Kerr modes with frequency doubling on a star with three arms

The a are boson annihilation operators, with no limit on the numbers n = a†a. Enclose the lowest eigenvalue E₀ of
  (a) H = a₂†a₂ + a₃†a₃ + a₄†a₄ + 2a₁†²a₁² + 3a₂†²a₂² + 3a₃†²a₃² + 3a₄†²a₄² − (6a₂†²a₁ + 6a₃†²a₁ + 6a₄†²a₁ + h.c.)
  (b) H = 2a₁†a₁ + a₂†a₂ + a₄†a₄ + a₁†²a₁² + 3a₂†²a₂² + 3a₃†²a₃² + 3a₄†²a₄² − (6a₂†²a₁ + 6a₃†²a₁ + 6a₄†²a₁ + h.c.)
  (c) H = −8a₂†a₂ − 8a₃†a₃ − 8a₄†a₄ + 3a₁†²a₁² + a₂†²a₂² + 3a₃†²a₃² + 3a₄†²a₄² − (3a₂†²a₁ + 2a₃†²a₁ + 2a₄†²a₁ + h.c.)
  (d) H = −8a₁†a₁ − 8a₂†a₂ − 8a₃†a₃ − 8a₄†a₄ + a₁†²a₁² + a₂†²a₂² + a₃†²a₃² + a₄†²a₄² − (3a₂†²a₁ + 3a₃†²a₁ + 3a₄†²a₁ + h.c.)

Bounds are rounded outwards (lower ones down, upper ones up). Percentages come from the rounded numbers as printed.

(a) With |A|² = A†A, put each term that changes the n's into a square:
  3|2a₁ − a₂²|² = 12a₁†a₁ + 3a₂†²a₂² − (6a₂†²a₁ + h.c.)
  3|2a₁ − a₃²|² = 12a₁†a₁ + 3a₃†²a₃² − (6a₃†²a₁ + h.c.)
  3|2a₁ − a₄²|² = 12a₁†a₁ + 3a₄†²a₄² − (6a₄†²a₁ + h.c.)
Since a†²a² = n(n − 1), what is left is a function of each whole number n:
  2n₁(n₁ − 1) − 36n₁ ≥ −180, at n₁ = 9
  n₂ ≥ 0, at n₂ = 0
  n₃ ≥ 0, at n₃ = 0
  n₄ ≥ 0, at n₄ = 0
The squares are nonnegative, so adding all this gives E₀ ≥ −180.

For an upper bound, take coherent states with α = (3, 2.5, 2.5, 2.5), which replace each a and a† by its α. Then ⟨H⟩ = 6.25 + 6.25 + 6.25 + 2·81 + 3·39.0625 + 3·39.0625 + 3·39.0625 − 12·18.75 − 12·18.75 − 12·18.75 = −142.6875.

Hence −180 ≤ E₀ ≤ −142.6875, a gap of 26% of the trial energy's depth below the vacuum (at 0).

(b) Take
  3|2a₁ − a₂²|² = 12a₁†a₁ + 3a₂†²a₂² − (6a₂†²a₁ + h.c.)
  3|2a₁ − a₃²|² = 12a₁†a₁ + 3a₃†²a₃² − (6a₃†²a₁ + h.c.)
  3|2a₁ − a₄²|² = 12a₁†a₁ + 3a₄†²a₄² − (6a₄†²a₁ + h.c.)
What is left is
  n₁(n₁ − 1) − 34n₁ ≥ −306, at n₁ = 17
  n₂ ≥ 0, at n₂ = 0
  nothing on site 3
  n₄ ≥ 0, at n₄ = 0
So E₀ ≥ −306.

For an upper bound, take coherent states with α = (4, 2.8, 2.8, 2.8). Then ⟨H⟩ = 2·16 + 7.84 + 7.84 + 256 + 3·61.4656 + 3·61.4656 + 3·61.4656 − 12·31.36 − 12·31.36 − 12·31.36 = −272.0896.

Hence −306 ≤ E₀ ≤ −272.0896, a gap of 12% of the trial energy's depth below the vacuum (at 0).

(c) Take
  (1/2)|6a₁ − a₂²|² = 18a₁†a₁ + (1/2)a₂†²a₂² − (3a₂†²a₁ + h.c.)
  (1/6)|4a₁ − 3a₃²|² = (8/3)a₁†a₁ + (3/2)a₃†²a₃² − (2a₃†²a₁ + h.c.)
  (1/6)|4a₁ − 3a₄²|² = (8/3)a₁†a₁ + (3/2)a₄†²a₄² − (2a₄†²a₁ + h.c.)
What is left is
  3n₁(n₁ − 1) − (70/3)n₁ ≥ −172/3, at n₁ = 4
  (1/2)n₂(n₂ − 1) − 8n₂ ≥ −36, at n₂ = 8
  (3/2)n₃(n₃ − 1) − 8n₃ ≥ −15, at n₃ = 3
  (3/2)n₄(n₄ − 1) − 8n₄ ≥ −15, at n₄ = 3
So E₀ ≥ −370/3 ≥ −123.3334.

For an upper bound, take coherent states with α = (1.8, 3, 1.6, 1.6). Then ⟨H⟩ = −8·9 − 8·2.56 − 8·2.56 + 3·10.4976 + 81 + 3·6.5536 + 3·6.5536 − 6·16.2 − 4·4.608 − 4·4.608 = −95.2096.

Hence −123.3334 ≤ E₀ ≤ −95.2096, a gap of 30% of the trial energy's depth below the vacuum (at 0).

(d) Take
  (3/4)|4a₁ − a₂²|² = 12a₁†a₁ + (3/4)a₂†²a₂² − (3a₂†²a₁ + h.c.)
  (3/4)|4a₁ − a₃²|² = 12a₁†a₁ + (3/4)a₃†²a₃² − (3a₃†²a₁ + h.c.)
  (3/4)|4a₁ − a₄²|² = 12a₁†a₁ + (3/4)a₄†²a₄² − (3a₄†²a₁ + h.c.)
What is left is
  n₁(n₁ − 1) − 44n₁ ≥ −506, at n₁ = 22
  (1/4)n₂(n₂ − 1) − 8n₂ ≥ −68, at n₂ = 16
  (1/4)n₃(n₃ − 1) − 8n₃ ≥ −68, at n₃ = 16
  (1/4)n₄(n₄ − 1) − 8n₄ ≥ −68, at n₄ = 16
So E₀ ≥ −710.

For an upper bound, take coherent states with α = (4.5, 4, 4, 4). Then ⟨H⟩ = −8·20.25 − 8·16 − 8·16 − 8·16 + 410.0625 + 256 + 256 + 256 − 6·72 − 6·72 − 6·72 = −663.9375.

Hence −710 ≤ E₀ ≤ −663.9375, a gap of 6.9% of the trial energy's depth below the vacuum (at 0).